Temple and Lehmann bounds for a sum of two powers in the s wave

In the continuum in three dimensions, H = −∇² + V(r) (ħ = 1, mass ½), with V(r) = r² + 4√r. Bound the lowest level E with ℓ = 0, using N-term polynomials in r times r e^(−1.5r) or in r² times r e^(−0.7r²) as reduced radial functions. Errors are relative to the kinetic energy.

Bounds are rounded outwards (lower ones down, upper ones up), and Temple's parameter ρ is rounded down. Errors and the gap come from the printed numbers.

Temple's bound, E ≥ ⟨H⟩ − σ²/(ρ − ⟨H⟩) with σ² = ⟨H²⟩ − ⟨H⟩², follows from (H − E)(H − ρ) ≥ 0. It needs a ρ above ⟨H⟩ and no higher than the rest of this sector's spectrum. Interval arithmetic shows V ≥ 26.866 − 0.005076/sinh²(0.3r) − 24.1839 sech²(0.3r). That Pöschl–Teller potential, a constant plus α²s(s − 1)/sinh²(αr) − α²b(b + 1) sech²(αr) with α = 0.3, s = 0.94 and b = 15.9, adds −α²(b − s − 2n)² to that constant for n nodes. It therefore has its second level at 26.866 − (0.3·12.96)² ≈ 11.749, so take ρ = 11.7. For reference, node counting gives 6.9753010 < E < 6.9753011, with a kinetic energy near 2.06. The tables give the N-term Ritz upper bound, that state's variance and Temple bound, and Lehmann's lower bound. Brackets give errors from the middle of the node count's interval.

For u = r e^(−1.5r), Hu/u = 3/r − 2.25 + 4√r + r². ⟨1/r⟩ = 3/2 = 1.5, ⟨√r⟩ = 5√3 √π/16 ≈ 0.959369 and ⟨r²⟩ = 4/3 ≈ 1.33333, so ⟨H⟩ ≈ 7.42081. The square is 9/r² − 13.5/r + 24/√r + 5.0625 − 18√r + 22r − 4.5r² + 8r^(5/2) + r⁴, so ⟨H²⟩ ≈ 40.500 − 20.250 + 27.630 + 5.063 − 17.269 + 22.000 − 6.000 + 13.431 + 4.444 ≈ 69.55 and σ² ≈ 14.48. Temple subtracts 14.48/4.279 ≈ 3.384.
With u normalized and ru added, the matrices of 1, H and H² are S ≈ [[1, 1], [1, 1.33333]], H ≈ [[7.42081, 7.44928], [7.44928, 12.16]] and G ≈ [[69.5493, 53.0706], [53.0706, 132.799]]. From the unrounded entries, Ritz's equation is λ² − 21.4677λ + 104.237 ≈ 0. Lehmann's bound, the best Temple bound in the span, is the root below ρ of det(G − ρH − λ(H − ρS)), here λ² − 56.6910λ + 298.122 ≈ 0.
N | Ritz | its σ² | its Temple bound | Lehmann
1 | 7.43 (22%) | 14.5 | 4.03 (143%) | 4.03 (143%)
2 | 7.43 (22%) | 14.92 | 3.93 (148%) | 5.86 (54%)
3 | 7.10 (6.1%) | 2.32 | 6.59 (19%) | 6.85 (6.1%)
4 | 6.993 (0.86%) | 1.144 | 6.74 (11%) | 6.919 (2.7%)
6 | 6.9837 (0.41%) | 0.535 | 6.87 (5.1%) | 6.958 (0.84%)
8 | 6.97575 (0.022%) | 0.0829 | 6.958 (0.84%) | 6.9720 (0.16%)
At N = 8 (80 ms), the Ritz state's innermost 1% of probability carries 81% of σ², and its outermost 1% carries 8%.

For u = r e^(−0.7r²), Hu/u = 4.2 + 4√r − 0.96r². ⟨√r⟩ ≈ 0.953385 and ⟨r²⟩ = 15/14 ≈ 1.07143, so ⟨H⟩ ≈ 6.98497. The square is 17.64 + 33.6√r + 16r − 8.064r² − 7.68r^(5/2) + 0.9216r⁴, so ⟨H²⟩ ≈ 17.6400 + 32.0337 + 15.2585 − 8.6400 − 9.1525 + 1.7633 ≈ 48.9030 and σ² ≈ 0.1132. Temple subtracts 0.1132/4.715 ≈ 0.02401.
Adding r²u gives S ≈ [[1, 1.07143], [1.07143, 1.91327]], H ≈ [[6.98497, 7.43019], [7.43019, 17.0932]] and G ≈ [[48.903, 51.4407], [51.4407, 164.837]]. From the unrounded entries, Ritz's equation is λ² − 18.99299λ + 83.87189 ≈ 0. Lehmann's is λ² − 20.61981λ + 95.08064 ≈ 0.
N | Ritz | its σ² | its Temple bound | Lehmann
1 | 6.9850 (0.47%) | 0.1132 | 6.960 (0.74%) | 6.960 (0.74%)
2 | 6.9843 (0.44%) | 0.111 | 6.960 (0.74%) | 6.961 (0.69%)
3 | 6.97681 (0.073%) | 0.03453 | 6.9694 (0.29%) | 6.9703 (0.24%)
4 | 6.97606 (0.037%) | 0.0221 | 6.9713 (0.19%) | 6.9715 (0.18%)
6 | 6.97551 (0.010%) | 0.00954 | 6.9734 (0.092%) | 6.9735 (0.087%)
8 | 6.975386 (0.0041%) | 0.00525 | 6.9742 (0.053%) | 6.9742 (0.053%)
At N = 8 (90 ms), the Ritz state's innermost 1% of probability carries 48% of σ², and its outermost 1% carries 7%. The node count's ρ = 11.91 would take Lehmann's bound to 6.97465 (0.032%).

With ρ = 11.7, the tables give at best 6.9742 ≤ E ≤ 6.975386, a gap of 0.058%.